Slicing a valley into transverse oscillators

A particle in two dimensions has H = −∇² + V with V = (x² + 4)²(y − x²/2)² (ħ²/2m = 1). E₀ is its lowest energy. Bound E₀ from below by solving for y at fixed x, and from above by a trial state.

Bounds are rounded outwards (lower ones down, upper ones up). Gaps and percentages come from the rounded numbers as printed.

At fixed x the y oscillator has energy at least x² + 4. So E₀ is at least the lowest level of a particle on the line, for which now V = x² + 4. That confines, though the valley's floor is flat. Its ground state is even, so work on x > 0. For real W(x), integrating ‖ψ′ + Wψ‖² by parts gives H = A†A + U, with A = d/dx + W and U = V + W′ − W² (W(0) = 0 leaves no boundary term). As A†A ≥ 0, E₀ ≥ inf U, and a number lies under U if the difference can be written with no negative term.

With W = ax, U = (1 − a²)x² + a + 4, and inf U is largest near a = 1.00. For W = x,
  W′ = 1 and W² = x²
  U = 5
so E₀ ≥ 5.

Upper bound, in the plane. Under ψ², let x and y − κx²/2 be independent Gaussians with variances α and β, and means 0. The Gaussian has ⟨H⟩ = 1/(4α) + 1/(4β) + ακ²/(4β) + β(3α² + 8α + 16) + (1 − κ)²(105α⁴/4 + 30α³ + 12α²), and α = 1/4, β = 1/8 and κ = 3/4 give E₀ ≤ 1 + 2 + 9/32 + 291/128 + 1353/16384 = 92361/16384 < 5.64.

So 5.00 ≤ E₀ ≤ 5.64, a gap of 12% of the zero-point energy. Numerically (uncertified) E₀ ≈ 5.557. On the same scale the lower bound misses it by 10%, and the upper by 1.5%. The problem on the line has its level near 5.000, so slicing causes 100% of the best lower bound's miss.